Relaxation rate of a facilitated spin chain with a softened constraint

In equilibrium the sites of an infinite chain independently hold 0 or 1, with probabilities 1/4 and 3/4. Site i is redrawn at rate 1 if at least one of the sets {i + 2} and {i − 1, i + 1} holds only 1's, and at rate 1/20 otherwise. Bound the generator's gap Δ.

All bounds are rounded outwards (lower ones down, upper ones up). The percentage width comes from the printed bounds, as does the percentage after “at least”, which is rounded down.

Minus the generator is H = Σhᵢ, where hᵢ = g(1 − average over site i), and the rate g depends on the context, which is written with a dot for that site. Comparison with independent sites gives Δ ≥ 1/20.

On 2 free sites (in parentheses) between fixed ones, the nonzero blocks of H are
0(00,01,10,11)00: [[6,−3,−3,0], [−1,4,0,−3], [−1,0,4,−3], [0,−1,−1,2]]/80, eigenvalues 0, 1/20 (×2), 1/10
0(00,01,10,11)01: [[63,−60,−3,0], [−20,23,0,−3], [−1,0,61,−60], [0,−1,−20,21]]/80, eigenvalues 0, 1/20, 1, 21/20
0(00,01,10,11)10 (and 2 more with this spectrum): [[63,−3,−60,0], [−1,61,0,−60], [−20,0,80,−60], [0,−20,−20,40]]/80, characteristic polynomial x(x − 1)(80x² − 164x + 65), eigenvalues 0, (41 − √381)/40, 1, (41 + √381)/40
0(00,01,10,11)11 (and 1 more with this spectrum): [[6,−3,−3,0], [−1,4,0,−3], [−1,0,4,−3], [0,−1,−1,2]]/4, eigenvalues 0, 1 (×2), 2
1(00,01,10,11)00: [[6,−3,−3,0], [−1,61,0,−60], [−1,0,4,−3], [0,−20,−1,21]]/80, characteristic polynomial x(20x − 1)(1600x² − 1760x + 141), eigenvalues 0, 1/20, (22 − 7√7)/40, (22 + 7√7)/40

On 3 free sites, the slowest blocks of H are
0(000,001,010,011,100,101,110,111)00: [[9,−3,−3,0,−3,0,0,0], [−1,64,0,−3,0,−60,0,0], [−1,0,7,−3,0,0,−3,0], [0,−1,−1,62,0,0,0,−60], [−1,0,0,0,7,−3,−3,0], [0,−20,0,0,−1,81,0,−60], [0,0,−1,0,−1,0,5,−3], [0,0,0,−20,0,−20,−1,41]]/80, eigenvalues 0, 1/20, 0.0866, (22 − 7√7)/40, 0.137, …
0(000,001,010,011,100,101,110,111)01: [[66,−60,−3,0,−3,0,0,0], [−20,83,0,−3,0,−60,0,0], [−1,0,64,−60,0,0,−3,0], [0,−1,−20,81,0,0,0,−60], [−1,0,0,0,64,−60,−3,0], [0,−20,0,0,−20,100,0,−60], [0,0,−1,0,−1,0,62,−60], [0,0,0,−20,0,−20,−20,60]]/80, eigenvalues 0, 0.365, (41 − √381)/40, 0.668, 1, …
1(000,001,010,011,100,101,110,111)00: [[9,−3,−3,0,−3,0,0,0], [−1,64,0,−3,0,−60,0,0], [−1,0,64,−3,0,0,−60,0], [0,−1,−1,62,0,0,0,−60], [−1,0,0,0,7,−3,−3,0], [0,−20,0,0,−1,81,0,−60], [0,0,−20,0,−1,0,24,−3], [0,0,0,−20,0,−20,−1,41]]/80, eigenvalues 0, 1/20, 0.0866, 0.124, 0.550, …

A short certificate, checked exactly, is M = 0.3{h₁,h₂} + 0.7{h₂,h₃} + {h₁,h₃} + ΣᵢΣ_P aᵢ(P) g(P) Pᵢ ≥ 0, where h = Σg(P) P, with one projector P for each context:
context | g | a₁, a₂, a₃ | g − Σa
0·00 | 1/20 | −0.06, −0.04, 0.01 | 0.14
0·01 | 1 | 0.56, −0.01, 0.31 | 0.14
0·10 | 1/20 | 0, −1.4, 1.31 | 0.14
0·11 | 1 | 1.2, −0.15, −0.19 | 0.14
1·00 | 1/20 | −0.06, −0.03, 0 | 0.14
1·01 | 1 | 0.6, 0, 0.26 | 0.14
1·10 | 1 | −0.04, 0.36, 0.54 | 0.14
1·11 | 1 | 0.3, 0.1, 0.46 | 0.14
The anticommutators have total weight 1 at each distance up to 2, as in H², and farther terms commute and have products ≥ 0. So the translates of M add up to at most H² − 0.14H, and Δ ≥ 0.14.

Upper bounds. A test function Σₓe^(ikx)uₓ gives Δ ≤ f/S, its Dirichlet form over its variance, per site. Below, [w] is 1 where the string w occurs and 0 elsewhere. For u = [0] at k = 0, f sums probability × rate × |change|² over one direction of each move that contributes: (1→0)00 3/64 × 1/80 × 1; (1→0)01 9/64 × 1/4 × 1; 0(1→0)10 9/256 × 1/80 × 1; 0(1→0)11 27/256 × 1/4 × 1; 1(1→0)1 27/64 × 1/4 × 1. S is the Fourier sum of the covariances at all distances, and both come from unrounded values. The best few distinct bounds from each length of string, with k the best multiple of π/2 or π/3 for each u:
u | mean | covariance at distance 0, 1, … | k | S | f | Δ ≤
[0] | 1/4 | 3/16 | 0 | 3/16 | 0.16802 | 0.897
[01] | 3/16 | 39/256, −9/256 | π | 57/256 | 0.2216 | 0.996
[11] | 9/16 | 63/256, 27/256 | 0 | 117/256 | 4869/10240 | 541/520
[000] | 1/64 | 63/4096, 15/4096, 3/4096 | 0 | 99/4096 | 477/20480 | 53/55
[101] | 9/64 | 495/4096, −81/4096, 27/4096 | π | 711/4096 | 3699/20480 | 411/395
[0000] | 1/256 | 255/65536, 63/65536, 15/65536, 3/65536 | 0 | 417/65536 | 795/131072 | 265/278
[00000] | 1/1024 | 0.000976, 0.000243, 0.0000601, 0.0000143, … | 0 | 0.00162 | 0.00158 | 0.976
[000000] | 1/4096 | 0.000244, 0.0000610, 0.0000152, 3.76×10⁻⁶, … | 0 | 0.000406 | 0.000410 | 1.01
Optimizing u on 2, 3, 7, 9 sites (2, 4, 64, 256 parameters, 0.4 s) gives Δ ≤ 0.868, 0.749, 0.636, 0.630 at k = 0.

Lower bounds. Let εₘ be the least nonzero level of m consecutive terms with the worst fixed boundary. Terms more than 2 apart commute, so their products are ≥ 0, and ‖h‖ ≤ 1. Squaring the block and adding its translates, as Knabe did, then gives Δ ≥ (mεₘ − 2²)/(m − 2), which no length below makes positive. More flexibly, a semidefinite program makes Σᵢⱼhᵢhⱼ/(m − |i − j|) − γΣhᵢ/m + Y⊗1 − 1⊗Y ≥ 0 on the block, where Y acts on the excited states of m − 1 terms, within each class of strings that they connect. Over all translates Y cancels and only distant products are missing, so H² ≥ γH and Δ ≥ γ.
m | largest matrix | εₘ ≥ | that boundary | unknowns in Y | γ | seconds
3 | 8 | 1/20 | 0…00 | 48 | 0.175 | 0.04
4 | 16 | 1/20 | 0…00 | 224 | 0.254 | 0.06
5 | 32 | 1/20 | 0…00 | 960 | 0.326 | 0.4
6 | 64 | 1/20 | 0…00 | 3968 | 0.399 | 11
7 | 128 | 0.049999 | 0…00 | – | not run | 0.06
8 | 256 | 0.049999 | 0…00 | – | not run | 0.2

What mattered at m = 5. Each version of that inequality is limited by a worst block state (uncertified), whose products at distance 0, 1, … add up to about the best γ, in units of its energy. With Y = 0 it has ≈0, ≈0, ≈0, ≈0, 100% of its energy on successive terms (averaged over degenerate states), whereas Y forces equal shares.
version | % of its energy in the leading contexts | products by distance | γ
Y = 0 | 1·00: 75, 0·00: 25 | 0.0500, ≈0, ≈0, ≈0, ≈0 | 0.0499
no products beyond distance 2 | 0·00: 93, 0·01: 4, 1·10: 1, 1·00: 1, the rest: 1 | 0.105, 0.053, 0.020 | 0.178
full | 0·00: 94, 0·01: 3, 1·00: 2, the rest: 1 | 0.087, 0.062, 0.033, 0.075, 0.070 | 0.326

So 0.399 ≤ Δ ≤ 0.630, a width of 37% of the upper bound. The level ε₈ ≤ 0.050001, with ≈0, ≈0, ≈0, ≈0, ≈0, ≈0, ≈0, 100% of its energy on successive terms (averaged over its degenerate states), lies at least 87% below Δ: the ends put it inside the bulk gap.